Free energy of a spin-1/2 Heisenberg cluster on the Chvátal graph

Quantum spins a, b, c, d, e, f, g, h, i, j, k, l of size 1/2 have H = ΣJ S·S′ = a·b + a·e + a·g + a·j + b·c + b·f + b·h + c·d + c·g + c·i + d·e + d·h + d·j + e·f + e·i + f·k + f·l + g·k + g·l + h·i + h·l + i·k + j·k + j·l. With ħ and Boltzmann's constant 1, bound F = −T ln Z at T = 1.

Bounds are rounded outwards (lower ones down, upper ones up), and the gaps between them come from the printed numbers.

There are 2¹² = 4096 states. With X = S(S + 1) = 3/4, the means mₙ of Hⁿ over them are m₁ = 0, m₂ = ΣJ²XX′/3 = (24×(3/4)²)/3 = 9/2 and, with no triangles, m₃ = −ΣJ³XX′/6 = −(24×(3/4)²)/6 = −9/4. Exact integer traces give the next ones as 1863/32, −1185/16, 154845/128, −77847/32.

Adding angular momenta, b·(a + f + h) ≥ −5/4, e·(a + d + f + i) ≥ −3/2, a·(g + j) ≥ −1, c·(b + d + g + i) ≥ −3/2, h·(d + i + l) ≥ −5/4, d·j ≥ −3/4, k·(f + g + i + j) ≥ −3/2 and l·(f + g + j) ≥ −5/4, so H ≥ −10. Parallel spins give the ceiling 6.

Z/4096 is the mean over the spectrum of φ(x) = exp(−x), whose derivatives alternate in sign. A Gauss, Radau or Lobatto rule replaces the spectrum by a few weighted nodes with the same first K moments. It fixes none, one or both of those two ends as nodes, and the others are the roots of an orthogonal polynomial. By Hermite's remainder it overestimates Z if it has a node at −10, and otherwise underestimates it.
K = 2: Radau gives (9/209) φ(−10) + (200/209) φ(9/20) ≈ 948.5 + 0.6, so F ≥ −15.174.
   Radau gives (8/9) φ(−3/4) + (1/9) φ(6) ≈ 1.882 + 0.0003, so F ≤ −8.950.
K = 3: Lobatto gives 0.017994 φ(−10) + 0.9090 φ(−21/74) + (181/2480) φ(6) ≈ 396.34 + 1.21 + 0.0002, so F ≥ −14.304.
   Gauss, from the roots of 2x² + x − 9, gives 0.4415 φ((−1 − √73)/4) + 0.5585 φ((−1 + √73)/4) ≈ 4.799 + 0.085, so F ≤ −9.903.
K = 4: Radau, from the roots of 2896x² − 1172x − 11853, gives 0.004073 φ(−10) + 0.5375 φ(−1.831) + 0.4584 φ(2.236) ≈ 89.71 + 3.35 + 0.05, so F ≥ −12.852.
   Radau, from the roots of 368x² + 708x − 1263, gives 0.29785 φ(−3.0494) + 0.6779 φ(1.125) + (131/5411) φ(6) ≈ 6.285 + 0.220 + 6×10⁻⁵, so F ≤ −10.190.
K = 5: Lobatto, from the roots of 1365936x² + 1459688x − 5019513, gives 0.001746 φ(−10) + 0.3806 φ(−2.524) + 0.6002 φ(1.456) + 0.01744 φ(6) ≈ 38.46 + 4.75 + 0.14 + 4×10⁻⁵, so F ≥ −12.088.
   Gauss, from the roots of 6288x³ + 5944x² − 78379x − 12600, gives 0.14707 φ(−3.9630) + 0.6375 φ(−0.1592) + 0.2154 φ(3.177) ≈ 7.738 + 0.748 + 0.009, so F ≤ −10.457.
K = 6: Radau, from the roots of x³ − 0.36797x² − 11.933x + 3.3712, gives 0.0005849 φ(−10) + 0.2114 φ(−3.415) + 0.6309 φ(0.2819) + 0.1571 φ(3.501) ≈ 12.88 + 6.43 + 0.48 + 0.005, so F ≥ −11.304.
   Radau, from the roots of x³ + 3.2076x² − 8.1124x − 9.7681, gives 0.087030 φ(−4.5236) + 0.5310 φ(−0.9521) + 0.3731 φ(2.268) + 0.008849 φ(6) ≈ 8.021 + 1.376 + 0.039 + 2×10⁻⁵, so F ≤ −10.562.

Twenty traces took 33 s. Gaps are relative to −T ln 4096 − F, which is 2.34 at the last row's midpoint, and some odd K are skipped.
K | F ≥ | F ≤ | gap
6 | −11.304 | −10.562 | 32%
7 | −10.924 | −10.620 | 13%
8 | −10.751 | −10.645 | 4.5%
9 | −10.684 | −10.654 | 1.3%
10 | −10.6671 | −10.6579 | 0.39%
12 | −10.65966 | −10.65910 | 0.024%
14 | −10.659199 | −10.659174 | 0.0011%
16 | −10.65917900 | −10.65917814 | 3.7×10⁻⁵%
For the lower bound at K = 6, the bond-by-bond floor −18 gives −15.172, and the floor −7.24 from a certified diagonalization gives −10.831.

The susceptibility has χT = tr M²e^(−H/T)/Z, with M = ΣSᶻ. The same rules bound that trace, on the spectrum weighted by M², and it is divided by the opposite bound on Z. The mean of M² over all states is ΣX/3 = 3, that of M²H is (2/9)ΣJXX′ = 3, and higher powers of H give 33/2, 147/4, 7423/32, 44917/64. With K = 12:
T | F ≥ | F ≤ | χT ≥ | χT ≤
4 | −33.855 | −33.854 | 2.336 | 2.337
2 | −17.827 | −17.826 | 1.822 | 1.823
1 | −10.660 | −10.659 | 1.140 | 1.142
1/2 | −8.27 | −8.06 | 0.36 | 1.03
1/4 | −8.93 | −7.22 | 0.0002 | no useful bound